A static Holstein distortion of the t–J model on the distorted diamond chain at n = 1/2

Spin-½ electrons move on an infinite one-dimensional lattice with sites A, B, C, D, E and F in each cell, and the operators c are projected so that no site is doubly occupied. Each cell's bonds, with the far end's cell offset in brackets, are of two types:
  α (strong sides): A–B, C–D, D–E, F–A(1), with t = 1, J = 0.2
  β (weak sides): A–C, B–D, D–F, E–A(1), with t = 0.7, J = 0.1
Coordination numbers are 4 for A and D, and 2 for B, C, E and F.

  H = Σ_bonds [−t T_ij + J(S_i·S_j − (1/4) n_i n_j)],

with T_ij = Σ_σ (c†_iσ c_jσ + h.c.), n_i = n_i↑ + n_i↓ and S_i the spin at i. There are n = 1/2 electrons per site, or 3 per cell, and e is the ground-state energy per site. A static distortion adds u n_i to H on B and C, and subtracts it on E and F, at an elastic cost Ku² per site, with |u| ≤ 4. For which K does the minimum of Φ = e(u) + Ku² provably lie at u ≠ 0, and where?

Bounds on e, Φ and |u| are rounded outwards (lower ones down, upper ones up), and the limits on K down. Gaps come from the printed numbers.

Lower bounds come from Anderson's argument. In a symmetry-averaged state equivalent terms have equal means, so one cell of H − μ Σ n_i has the same mean as any cluster operator h with the same total coefficient for each type of term. That mean is at least the lowest level of h over all particle numbers. The equivalent sites are A ~ D and B ~ C ~ E ~ F. At u ≠ 0 only the symmetries that keep the distortion count, so some types split. The coefficients are optimized on the sites B0 C0 D0 E0 F0, and then on A0 B0 C0 D0 E0 F0 A1 B1 C1 D1, in 4 s a point. Sites are named by position, so B1 is site B of cell 1. Upper bounds are from matrix-product states of bond dimension up to 56. The gap between the two is given relative to the energy 0.6310 that the undistorted trial state gains over uncorrelated sites, filled at random. At u = 0 these have energy −0.0125.

At u = 0, with sites numbered from 1 as listed, the coefficients on five sites, at μ = 0.35, round to
  h = −4(T_23 + T_34)/2 − 2.8(T_13 + T_35)/2 + 0.8(S_2·S_3 + S_3·S_4)/2 + 0.4(S_1·S_3 + S_3·S_5)/2 − 0.2(n_2 n_3 + n_3 n_4)/2 − 0.1(n_1 n_3 + n_3 n_5)/2 − 0.7 n_3 − 0.45(n_1 + n_5)/2 − 0.95(n_2 + n_4)/2.
With 0, 1, 2, … electrons the lowest levels are about 0.00, −4.00, −5.258, −5.261, −5.262, −2.87. The proved minimum gives e ≥ [−5.2623 + 0.35 × 3]/6 ≥ −0.7021. A separate certificate, not shown, has less rounded coefficients, and its own minimum over all particle numbers gives −0.7016.

At u = 2, the coefficients on five sites, at μ = −0.12, round to
  h = −2 T_23 − 2 T_34 − 1.4 T_13 − 1.4 T_35 + 0.4 S_2·S_3 + 0.4 S_3·S_4 + 0.2 S_1·S_3 + 0.2 S_3·S_5 − 0.1 n_2 n_3 − 0.1 n_3 n_4 − 0.05 n_1 n_3 − 0.05 n_3 n_5 + 1.65 n_1 + 2.59 n_2 − 2.21 n_4 − 1.55 n_5 + 0.24 n_3.
The levels are about 0.00, −3.91, −5.835, −5.841, −3.90, −0.05. The proved minimum gives e ≥ [−5.8407 − 0.12 × 3]/6 ≥ −1.0335. A separate certificate with less rounded coefficients gives −1.0330.

The table's other lower bounds, including all those on 10 sites, come from separate certificates that are not shown. Unless stated otherwise, what follows uses the better lower bound in each row.
u | lower bound, 5 sites | lower bound, 10 sites | upper bound | gap
0 | −0.7016 | −0.6596 | −0.6435 | 2.6%
0.25 | −0.7143 | −0.6673 | – | –
0.5 | −0.7403 | −0.6870 | −0.6710 | 2.5%
1 | −0.8171 | −0.7569 | −0.7441 | 2.0%
1.5 | −0.9173 | −0.8563 | −0.8460 | 1.6%
2 | −1.0330 | −0.9749 | −0.9655 | 1.5%
2.5 | −1.1596 | −1.1055 | −1.0965 | 1.4%
3 | −1.2941 | −1.2442 | −1.2358 | 1.3%
4 | −1.5794 | −1.5371 | – | –

The lattice distorts if some trial state has Φ below the lower bound at u = 0:
  u = 0.5: (−0.6596 + 0.6710)/0.5² proves it for K < 0.045
  u = 1: (−0.6596 + 0.7441)/1² proves it for K < 0.084
  u = 1.5: (−0.6596 + 0.8460)/1.5² proves it for K < 0.082
  u = 2: (−0.6596 + 0.9655)/2² proves it for K < 0.076
  u = 2.5: (−0.6596 + 1.0965)/2.5² proves it for K < 0.069
  u = 3: (−0.6596 + 1.2358)/3² proves it for K < 0.064
So u ≠ 0 for every K < 0.084. The bound from five sites would reach K < 0.065. If the trial energy at u = 0 were exact, the limit would be 0.110.

A symmetry reverses u, and e is concave in u since H is linear in it. So between grid points e lies above the chords of the lower bounds. At K = 0.068 the best trial state has Φ ≤ −0.9655 + 0.068 × 2² ≤ −0.6935.
range of u | slope of the chord | Φ is at least | verdict
0 to 0.25 | −0.0308 | −0.6631 | excluded
0.25 to 0.5 | −0.0788 | −0.6700 | excluded
0.5 to 1 | −0.1398 | −0.6889 | excluded
1 to 1.5 | −0.1988 | −0.7034 | possible
1.5 to 2 | −0.2372 | −0.7074 | possible
2 to 2.5 | −0.2612 | −0.7029 | possible
2.5 to 3 | −0.2774 | −0.6805 | excluded
3 to 4 | −0.2929 | −0.6322 | excluded
Solving for the crossings, and rounding outwards, leaves 1.08 ≤ |u| ≤ 2.31.

At K = 0.046, u = 3 gives Φ ≤ −0.8218, which leaves 2.58 ≤ |u| ≤ 3.65. At K = 0.1, u = 0.5 gives Φ ≤ −0.6460, which leaves |u| ≤ 1.33. At K = 0.4, u = 0 gives Φ ≤ −0.6435, which leaves |u| ≤ 0.25.